Casimir inequalities for a spin-½ Heisenberg strip with three sites, two squares and one hexagon per cell

Each cell n ∈ ℤ has spins aₙ, bₙ and cₙ of length ½ (ħ = 1), and

H = Σₙ [aₙ·bₙ + 2 (aₙ·cₙ + cₙ·aₙ₊₂) + aₙ·aₙ₊₁ + bₙ·bₙ₊₁].

Bound the ground-state energy per cell, e, in exact rationals by adding angular momenta.

Bounds and percentage ranges are rounded outwards (lower ends down, upper ends up). The gap and percentages come from the printed bounds.

Averaged over n, let x = ⟨aₙ·bₙ⟩, y = ⟨aₙ·cₙ + cₙ·aₙ₊₂⟩/2, z = ⟨aₙ·aₙ₊₁⟩ and u = ⟨bₙ·bₙ₊₁⟩, so that e = x + 4y + z + u. A block here is two groups of spins, with one coupling inside each and one between them. The pairs in a group of total length A add up to [A(A + 1) − Σs(s + 1)]/2, and groups of lengths A ≥ B have a scalar product in [−B(A + 1), AB]. A block's lowest level, averaged over its images under the lattice's symmetries, is a linear inequality on the means, and a linear program combines these.

Single bonds give x ≥ −3/4, y ≥ −3/4, z ≥ −3/4 and u ≥ −3/4, so e ≥ −3/4 − 3 − 3/4 − 3/4 = −21/4 = −5.25.

Blocks of three spins:
- b₂·(b₁ + a₂) ≥ −½×(1 + 1), so x + u ≥ −1 (the last optimum had −3/2).
- c₁·(a₁ + a₃) ≥ −½×(1 + 1), so y ≥ −1/2 (was −3/4).
- a₂·(a₁ + a₃) ≥ −½×(1 + 1), so z ≥ −1/2 (was −3/4).
Then e = (x + u) + 4y + z ≥ −1 − 2 − 1/2 = −7/2 = −3.5. An optimal point is x = −1/2, y = −1/2, z = −1/2, u = −1/2.

Blocks of four spins:
- a₃·(c₁ + b₃ + c₃) ≥ −½×(3/2 + 1), so x + 2y ≥ −5/4 (was −3/2).
- b₂·(b₁ + a₂ + b₃) ≥ −½×(3/2 + 1), so x + 2u ≥ −5/4 (was −3/2).
- a₃·(c₁ + a₂ + c₃) ≥ −½×(3/2 + 1), so 2y + z ≥ −5/4 (was −3/2).
Then e = (1/2)(x + 2y) + (1/2)(x + 2u) + y + (2y + z) ≥ −5/8 − 5/8 − 1/2 − 5/4 = −3. An optimal point is x = −1/4, y = −1/2, z = −1/4, u = −1/2. Such blocks of five or six gain nothing in x, y, z and u alone.

All two-group blocks of up to six among nine consecutive spins (ordered a₁, b₁, c₁, a₂, …), with 18 unknowns, stay at −3.

From above, take products of blocks in which two groups at full length are coupled to their least total spin. The projection theorem gives the moments, and a bond between blocks has their product. Periods of 1, 2 and 3 cells were searched.
- Single spins, repeated every two cells: point a₁, b₂, c₂ up and b₁, c₁, a₂ down. Then x = −1/4, y = −1/4, z = −1/4 and u = −1/4, so e ≤ −7/4 = −1.75.
- Pairs, repeated every two cells: couple a₁ with c₁ to a singlet, so that ⟨a₁·c₁⟩ = −3/4; likewise b₁ with b₂; likewise a₂ with c₂. Then x = 0, y = (−2×3/4 + 2×0)/4 = −3/8, z = 0 and u = (−3/4 + 0)/2 = −3/8, so e ≤ −15/8 = −1.875.
- Up to five spins: nothing lower was found.

Numerically, weighted clusters of 13 spins certify e ≥ −2.649 (1 s for the best cluster tried), and a matrix-product state of bond dimension 32 certifies e ≤ −2.510 (1 s). The gap between the rational bounds −3 and −15/8 is 1.13, about 45% of |e| ≈ 2.510. By the numerical bounds, the rational lower bound's own error is 31 to 44% of that gap.

The matrix-product state has x = −0.256, y = −0.408, z = −0.217 and u = −0.406 (uncertified). Its excess over −3, which includes its own error, is the sum of each inequality's slack times its multiplier:

inequality | slack | multiplier | product
x + 2y ≥ −5/4 | 0.178 | 1/2 | 0.089
x + 2u ≥ −5/4 | 0.182 | 1/2 | 0.091
y ≥ −1/2 | 0.092 | 1 | 0.092
2y + z ≥ −5/4 | 0.217 | 1 | 0.217

These products, from the rounded means, add up to 0.489.

With coupling J on the x, z and u bonds, e = Jx + 4y + Jz + Ju. Other blocks then matter too:
- a₃·(c₁ + a₂ + c₃ + a₄) ≥ −½×(2 + 1), so y + z ≥ −3/4.
- a₃·(c₁ + a₂ + b₃ + c₃) ≥ −½×(2 + 1), so x + 2y + z ≥ −3/2.
- a₃·(c₁ + a₂ + b₃ + c₃ + a₄) ≥ −½×(5/2 + 1), so x + 2y + 2z ≥ −7/4.
- a₂·(a₁ + b₂ + a₃) ≥ −½×(3/2 + 1), so x + 2z ≥ −5/4.

J | optimal x, y, z, u | e ≥
0 to 4 | −1/4, −1/2, −1/4, −1/2 | −2 − J
4 to 8 | −1/4, −1/4, −1/2, −1/2 | −1 − (5/4)J